Five protons in the 0h9/2 shell with a 1/r repulsion: bounds on the ground state

Five protons occupy one j = 9/2 orbit, a finite basis of 10 states. In MeV,
H = 2 n₀ + 1.72 n₂ + 1.55 n₄ + 1.46 n₆ + 1.48 n₈,
where n_J counts the pairs of angular momentum J = 0, 2, …, 8. The pair energies are the matrix elements of 1/r between oscillator orbitals, scaled and rounded. Bound E, the lowest of the 20 levels with any total spin I.

After allowing for any numerical error, bounds are rounded outwards (lower ones down, upper ones up), and the certificate's collected terms down. Gaps and percentages come from the printed numbers.

⟨H⟩ depends only on the mean n_J ≥ 0, so minimizing it under any conditions that every state obeys bounds E from below. There are 5·4/2 = 10 pairs, so E ≥ 10·1.46 = 14.6. That minimum has n₆ = 10.

The square of the rank-k multipole operator (k = 1, …, 9) can't be negative. Recoupled into pairs, it is G_k = 5 + 2 Σ R_k(J) n_J ≥ 0, with R_k(J) = −10{9/2 9/2 J; 9/2 9/2 k} (a 6j symbol). With v particles unpaired (the seniority), the quasi-spin Casimir gives n₀ = (5 − v)(7 − v)/20. The levels divide into 1 with v = 1, 9 with v = 3 and 10 with v = 5, so n₀ ≤ 6/5.

Of these 10 inequalities the minimum violates three. Each step imposes the violated one that raises the bound most. Bounds come from the unrounded minima.
1. G₂ = 5 + (66 n₀ + 43 n₂ + n₄ − 32 n₆ − 12 n₈)/33 is −4.70 there. Imposing G₂ ≥ 0 gives E ≥ 14.755, at n₆ = 9/4 and n₈ = 31/4. In its place, G₆ (which was −3.5) would give 14.703 and G₇ (which was −0.76) would give 14.628.
2. G₃ = 5 − (858 n₀ + 299 n₂ − 347 n₄ − 160 n₆ + 420 n₈)/429 is −1.75 there. Imposing G₃ ≥ 0 gives E ≥ 14.792, at n₄ ≈ 0.656, n₆ ≈ 2.68 and n₈ ≈ 6.67.
Now all 10 hold. For a certificate, subtract the conditions with rounded multipliers, collect terms, and give all 10 pairs the lowest coefficient:
H ≥ H − 0.0807 G₂ − 0.0214 G₃
≥ −0.51050 + 1.88140 n₀ + 1.62976 n₂ + 1.53024 n₄ + 1.53027 n₆ + 1.53029 n₈
≥ −0.51050 + 10·1.53024 ≥ 14.791. The unrounded certificate, which isn't printed, proves the stronger 14.792.
Leaving out one group at a time, the linear program falls to 14.628 without the even-rank G_k and to 14.755 without the odd-rank G_k, and can spare seniority.

Trial states in this sector bound E from above. The one of seniority 1, with n_J ≈ 1.20, 1.00, 1.80, 2.60, 3.40, gives E ≤ 15.739. The best vector in 20 determinants (7 ms), with n_J ≈ 0, 0.38, 1.31, 2.89, 5.42, gives E ≤ 14.9249. The best vector's excess of 0.1339 MeV over 14.791 comes from the certificate's terms (multiplier times value in the unrounded state), led by 0.0807·0.758 for G₂ (46%), 0.09952·0.379 for n₂ (28%) and 0.0214·1.57 for G₃ (25%). The other 1% is rounding and smaller terms.

For O of the form a†a†a† (T1) or a†a†a (T2), the three-body terms of O†O + OO† ≥ 0 cancel, which leaves 22 matrix conditions on the n_J, of size ≤ 5. Step 2 violates ten, above all T2 at rank 1/2. That one implies −149 n₀ + 138 n₂ + 127 n₄ + 52 n₆ − 64 n₈ ≥ 0, where step 2 has −204, and this cut alone gives 14.836. With all 22, a minimum (uncertified) has n_J ≈ 0.00, 0.38, 1.31, 2.89, 5.42.
conditions | E ≥ | gap | time
sum rules | 14.600 | 96% | <1 ms
linear program | 14.792 | 39% | <1 ms
+ T1 | 14.9248 | 0.029% | 20 ms
+ T2 | 14.9248 | 0.029% | 40 ms
Gaps to the upper bound are shares of the 0.3395 MeV of binding below 15.2644, the mean energy of all states. So 14.9248 ≤ E ≤ 14.9249 MeV, with the lower bound from the T1 row, whose own certificate isn't printed.

At fixed I, Σ J(J + 1) n_J is fixed too, and each spin gets its own two lower bounds and upper bound. Here are eight of them.
I | levels | linear program | + T1, T2 | E ≤
9/2 | 3 | 14.959 | 15.098 | 15.118
11/2 | 2 | 14.950 | 15.085 | 15.388
13/2 | 2 | 14.940 | 15.069 | 15.095
15/2 | 2 | 14.928 | 15.051 | 15.217
17/2 | 2 | 14.914 | 15.030 | 15.246
19/2 | 1 | 14.899 | 15.011 | 15.054
21/2 | 1 | 14.999 | 15.160 | 15.232
25/2 | 1 | 14.844 | 14.924 | 14.925
The ground state lies at or below 14.925. Run on all 12 possible spins, listed or not, the linear program leaves I = 17/2, 19/2 or 25/2 for it, the least bound among the rest being 14.928 at I = 15/2. Adding T1 and T2 proves that I = 25/2, the least bound among the rest being 14.966 at I = 7/2, where only the linear program was run.